Band bottom of a tetragonal array of antidots with space group P4₂/mmc

A particle in the infinite continuum has H = −∇²/(4π²) + V. The cell is spanned by perpendicular vectors of lengths 1, 1 and 1.25. With centres in fractional coordinates, V = 5 in balls of radius 0.17 centred at (1/4, 1/2, 1/2), (1/2, 1/4, 0), (1/2, 3/4, 0) and (3/4, 1/2, 1/2); and V = 0 elsewhere. Bound its least energy E₀.

Bounds are rounded outwards (lower ones down, upper ones up), and each term in a sum's upper bound is rounded up. Percentage widths come from the printed numbers.

The balls fill f = 4×(4π/3)×0.17³/1.25 ≈ 0.065854 of the cell. So ⟨V⟩ ≈ 0.32927, its variance is σ² ≈ 1.538, and 0 ≤ E₀ ≤ 0.330. Wave vectors are listed in the reciprocal basis, so exp(2πi G·r) is periodic for integers G = (h, j, l), and |G|² = h² + j² + 0.64l². The ground state is periodic, and every wave but the constant has kinetic energy t = |G|² ≥ 0.64. Temple's bound is ⟨V⟩ − σ²/(0.64 − ⟨V⟩) ≥ −4.63, no better than min V. Capping all those t at 0.64 lowers H to 0.64 + V minus 0.64 times the projector on the constant. So E is a lower bound if 0.64 + V − E is positive, with harmonic mean at least 0.64. At E = 0.037 that mean is 1/(0.065854/5.603 + 0.934146/0.603) ≈ 0.6406.

The Fourier coefficients are V(G) = V f F S, where F = 3(sin x − x cos x)/x³ at x = 2π|G| × radius, and S is the mean of exp(−2πi G·r) over the centres. Let w sum |V(G)|² over a set of equivalent G, so that by Parseval the w total σ². Among the first shells, it vanishes for (0, 0, 1), (1, 1, 0), (1, 1, 1) and (2, 0, 0). Off the constant, H ≥ t, so by the Schur complement any E below 0.64 with Σ w/(t − E) ≤ ⟨V⟩ − E is a lower bound. Try E = −0.133, with F and w calculated from unrounded values:

G | count | t | x | F | S | w | w/(t + 0.133) ≤
(1, 0, 0) | 4 | 1 | 1.07 | 0.890 | −0.5 | 0.08597 | 0.0759
(1, 0, 1) | 8 | 1.64 | 1.37 | 0.825 | −0.5 | 0.1476 | 0.0833
(0, 0, 2) | 2 | 2.56 | 1.71 | 0.737 | 1 | 0.1177 | 0.0438
(1, 0, 2) | 8 | 3.56 | 2.02 | 0.649 | −0.5 | 0.09120 | 0.0247

The remaining 1.0955, or 71% of σ², has t ≥ 4.56 and adds at most 0.2335. The total, 0.4612, is under ⟨V⟩ − E ≥ 0.4622, so E₀ ≥ −0.133, which is worse than 0.037, and even than min V.

Now keep all waves below t = Λ, and write [g] for a function's matrix in them. Schur's bound subtracts ([V²] − [V]²)/(Λ − E) from [V]. Capping the kinetic energy at Λ replaces [V] by [1/(Λ + V − E)]⁻¹ − Λ + E, since a positive g is at least [1/g]⁻¹. Either way, E is a lower bound if t plus that matrix has no eigenvalue below E.

waves | Λ | Ritz (upper) | Schur | capped | width/(⟨V⟩ − E₀) | time
1 | 0.640 | 0.33 | −0.77 | 0.03 | 168% | 3 ms
19 | 2.56 | 0.202 | −0.184 | 0.103 | 55% | 4 ms
41 | 4.56 | 0.179 | 0.069 | 0.128 | 29% | 7 ms
139 | 9.64 | 0.154 | 0.137 | 0.141 | 7.3% | 21 ms
399 | 18.2 | 0.1522 | 0.1446 | 0.1459 | 3.5% | 0.2 s
1011 | 33.4 | 0.1508 | 0.1481 | 0.1482 | 1.5% | 2.5 s

So 0.1482 ≤ E₀ ≤ 0.1508. The table's percentages take ⟨V⟩ − E₀ as 0.17847. From 139 waves on, the width falls about as Λ^−1.3. The Ritz state has kinetic energy 0.082, and 1.4% of its weight in the balls, which fill 6.6%.

Second-order perturbation theory has Σw/t ≈ 0.0860 + 0.0900 + 0.0460 + 0.0256, plus at most 0.2403. Its energy, in [−0.159, 0.082], is provably too low.

At other strengths:

V scaled by | ⟨V⟩ | capped, one wave | E₀ from 399 waves
−1 | −0.329 | −4.408 | [−1.448, −1.368]
0.25 | 0.082 | 0.028 | [0.0630, 0.0639]
1 | 0.329 | 0.037 | [0.1459, 0.1522]
4 | 1.317 | 0.040 | [0.216, 0.244]